A four-state model of the C4–C5 π bond order in cytosine, bounded by hand

Cytosine, C₄H₅N₃O, is the planar ring NH–C(O)–N–C(NH₂)–CH–CH, numbered 1 to 6 in that order, with O7 on C2 and N8 on C4. The ring atoms lie on a circle in the yz plane, with z pointing from its centre to N1 and numbers increasing from +z towards +y, and outside bonds are radial (120° angles within substituents). It has N1–C2 = 1.41, C2–N3 = 1.39, N3–C4 = 1.32, C4–C5 = 1.44, C5–C6 = 1.36, C6–N1 = 1.36, C2–O7 = 1.22, C4–N8 = 1.35, N–H = 1.01 and C–H = 1.09 Å. Take the Coulomb Hamiltonian Ĥ of 10 π electrons (48 more are frozen) in 8 orbitals: π₁² π₂² π₃² π₄² π₅² of Hartree–Fock (RHF) in cc-pVDZ, and the 3 virtual π combinations closest to the STO-3G space. A is the C4–C5 π bond order, ½(u†v + v†u) summed over spin, for their atomic p_x orbitals u and v. Atomic orbitals are the valence STO-3G functions, projected on the active orbitals and Löwdin-orthogonalized.

Keep only the RHF determinant Φ and the normalized parts π₅² → π₇² of ĤΦ, π₅ → π₆ of AΦ and π₅² → π₆² of ĤΦ. In that order, rounding defines a finite model. With rows separated by semicolons, the energy above Φ's, in 0.01 Eh, is
H = [0, 6, 0, 4; 6, 78, 1, 5; 0, 1, 33, −5; 4, 5, −5, 69],
and A = 0.3941 + 0.01B, with
B = [0, 0, 19, 0; 0, −24, 0, 0; 19, 0, 16, 19; 0, 0, 19, 32].
Enclose ⟨B⟩ in the lowest eigenvector ψ of H, whose eigenvalue is E₀. Bounds are rounded outwards.

The bounds on s² and 2sΔ, and the second proof's energy U, are rounded up before they are used. Widths and the percentage come from the printed numbers.

Without its first row and column, H has Gershgorin discs that start at 78 − 1 − 5 = 72, 33 − 1 − 5 = 27 and 69 − 5 − 5 = 59. By interlacing, its second eigenvalue is at least β = 27. The discs of B give −24 ≤ B ≤ 54. A trial vector with mean energy U and variance σ² is within an angle of ψ whose sine s obeys s² ≤ σ²/(σ² + (β − U)²). If B has mean b and variance Δ² in it, splitting ψ along and across it gives b − 2sΔ − s²(b + 24) ≤ ⟨B⟩ ≤ b + 2sΔ + s²(54 − b).

Φ itself has U = b = 0, σ² = 6² + 4² = 52 and Δ² = 19² = 361. So s² ≤ 52/(52 + 27²) ≈ 0.0666, 2sΔ ≤ 9.81, and ⟨B⟩ lies in [−12, 14].

First-order perturbation theory gives (1, −6/78, 0/33, −4/69), and 20 times that rounds to v = (20, −2, 0, −1). Then v·v = 405, Hv = (−16, −41, 3, 1) and Bv = (0, 48, 361, −32), so U = −239/405 ≈ −0.59012, σ² = 1947/405 − U² ≈ 4.4592, b = −64/405 ≈ −0.158 and Δ² = 133649/405 − b² ≈ 330.0. So s² ≤ 4.4592/(4.4592 + 27.59²) ≈ 0.00583, 2sΔ ≤ 2.78, and ⟨B⟩ lies in [−3.1, 3.0].

Correcting each entry but the first by its residual over H_ii − U gives (20, −2 + 42.2/78.6, −3/33.6, −1 − 0.4/69.6), and 5 times that rounds to v = (100, −7, 0, −5). Then v·v = 10074, Hv = (−62, 29, 18, 20) and Bv = (0, 168, 1805, −160), so U = −6503/10074 ≈ −0.645523, σ² = 5409/10074 − U² ≈ 0.12023, b = −376/10074 ≈ −0.037 and Δ² = 3311849/10074 − b² ≈ 328.8. So s² ≤ 0.12023/(0.12023 + 27.646²) ≈ 0.000158, 2sΔ ≤ 0.456, and ⟨B⟩ lies in [−0.50, 0.43].

A second proof needs no gap. If H + λB − L is positive, its mean in ψ gives λ⟨B⟩ ≥ L − E₀ ≥ L − U, with U = −0.6455 from the last v. Each L is just under the lowest eigenvalue of H + λB, found numerically, at the best of 12 round λ of each sign. For λ = 0.02 and L = −0.6563 that matrix is [0.6563, 6, 0.38, 4; 6, 78.1763, 1, 5; 0.38, 1, 33.9763, −4.62; 4, 5, −4.62, 70.2963]. Eliminating from the last row up, exactly but shown rounded, leaves [0.42869, 5.71549, 0.64289; 5.71549, 77.82066, 1.32861; 0.64289, 1.32861, 33.67267], then [0.41642, 5.69012; 5.69012, 77.76824], and finally 0.41642 − 5.69012²/77.76824 ≈ 8×10⁻⁵. All pivots are positive, so ⟨B⟩ ≥ (−0.6563 + 0.6455)/0.02 = −0.54.

For λ = −0.02 and L = −0.6468 that matrix is [0.6468, 6, −0.38, 4; 6, 79.1268, 1, 5; −0.38, 1, 33.3268, −5.38; 4, 5, −5.38, 69.0068]. Eliminating from the last row up, exactly but shown rounded, leaves [0.41494, 5.71017, −0.06815; 5.71017, 78.76452, 1.38982; −0.06815, 1.38982, 32.90736], then [0.4148, 5.71305; 5.71305, 78.70582], and finally 0.4148 − 5.71305²/78.70582 ≈ 0.0001. All pivots are positive, so ⟨B⟩ ≤ (−0.6468 + 0.6455)/(−0.02) = 0.065.

The second proof's interval is 1.5 times narrower than the first proof's best. Together they put ⟨B⟩ in [−0.5, 0.065], and this model's ⟨A⟩ in [0.3891, 0.39475]. Diagonalization (uncertified) gives E₀ = −0.6477, a second eigenvalue of 32.3 against β = 27, and ⟨B⟩ = −0.240, of whose size the width is 235%. With all ¹A′ states of these orbitals, ⟨A⟩ would be 0.369; the bounds cover neither the truncation nor the rounding.